Stark shift of FPO at 150 kV/cm

Treat FPO as a rigid rotor with principal axes a, b and c, ignoring nuclear spin. Its calculated dipole (B3LYP/def2-TZVPPD) is 0.92 D along the a axis and 1.81 D along the b axis. With no angular momentum about the field, a state is a function of the field's direction n = (x, y, z) in the frame (a, b, c). In GHz, with its rounded rotational constants, a coupling of 0.5034 per D·kV/cm and L = −i n×∇ on the unit sphere,

H = 41 L_x² + 9.16 L_y² + 7.49 L_z² − 69x − 137y.

Bound its lowest eigenvalue E, and how well 150 kV/cm orients the dipole. All claims are about this model, not about experiment.

Bounds, including derived ones and any figure marked "at least", are rounded outwards (lower ones down, upper ones up), and the field term's minimum is rounded down. Gaps and percentages come from the printed bounds.

The field term alone gives E ≥ −153.395. To use the kinetic energy, take Barta's bound E ≥ min Hψ/ψ with ψ = exp(k·n). The linear part of this local energy is (16.65k_x − 69)x + (48.49k_y − 137)y, when k_z = 0, and the rest is −41(n×k)_x² − 9.16(n×k)_y² − 7.49(n×k)_z². Cancelling the linear part, with k ≈ (4.14, 2.83, 0), proves E ≥ −485, worse than before. The better choice k = (0.9, 1.15, 0) has

Hψ/ψ ≈ −54.02x − 81.24y − 9.91x² + 15.5xy − 6.07y² − 61.64z².

Add 61.7(x² + y² + z² − 1), which is zero, and complete the squares:

51.79(x + 0.1497y − 0.5214)² + 54.47(y − 0.6715)² + 0.0579z² − 100.34.

Done in exact fractions, this gives E ≥ −100.4.

From above, k = (1.3, 1.6, 0) has |⟨n⟩| = coth 2|k| − 1/(2|k|) = 0.75799, with |k| = 2.0616, and energy (0.75799/2.0616)(8.325·1.3² + 24.245·1.6² − 69·1.3 − 137·1.6). Hence E ≤ −85.5.

For a convergent ladder, keep the spherical harmonics up to J, and within the rest replace the field term by its minimum, about −153.395. That lowers H and leaves only shell J + 1 coupled; higher shells lie above 7.49(J + 2)(J + 3) − 153.395. At J = 0 the coupled levels solve E = −69²/[3(−136.7 − E)] − 137²/[3(−104.9 − E)], the rest of shell 1 lies at −103.2, and the bound is the least of all these.

J | lower | Ritz (upper) | gap/|E| | time
0 | −165 | 0 | 189% | 5 ms
1 | −126 | −70 | 64% | 8 ms
2 | −94.6 | −84.8 | 11% | 5 ms
3 | −87.34 | −86.88 | 0.53% | 6 ms
4 | −87.085 | −87.066 | 0.022% | 7 ms
5 | −87.07698 | −87.07648 | 0.00057% | 9 ms
6 | −87.076818 | −87.076808 | 1.1×10⁻⁵% | 10 ms
7 | −87.076816 | −87.076815 | 1.1×10⁻⁶% | 10 ms

So the exponentials miss E by 15% from below and 1.8% from above, and the ladder passes them at J = 2 and J = 3. Second-order perturbation theory, −(69²/16.65 + 137²/48.49)/3 = −224, is too low by at least 130. Harmonic libration about the field, with quanta 47.94 and 103.0, gives half their sum less 153.395, or −77.93, too high by at least 9.1. Taken alone, the dipole along a gives [−39.435, −39.434] and the dipole along b gives [−70.104, −70.103]; their sum is too low by at least 22.

E is concave in the field, and its slope against the relative field is −√(69² + 137²)⟨cos⟩, for the angle between dipole and field. At 148.5 and 151.5 kV/cm it is at least −85.9289 and −88.2269, against at most −87.0768 midway. So (−85.9289 + 87.0768)/0.01 ≤ √(69² + 137²)⟨cos⟩ ≤ (−87.0768 + 88.2269)/0.01, and for FPO ⟨cos⟩ lies in [0.7483, 0.7498]. The last Ritz state has ⟨n⟩ = (0.455, 0.609, 0), uncertified, for a dipole along (0.45, 0.893, 0). The next eigenvalue of this H, 16.65 above E without a field, lies in [−40.27635, −40.27633] by the last row's matrices, which is 46.8004 to 46.8005 above it.

Gaps and ratios use the printed bounds unless stated. Intermediate decimals and uncertified values are each rounded from full precision, but the libration estimate uses the printed ones. The comparisons with E use the table's best bounds, which are tighter than the worked exponentials'.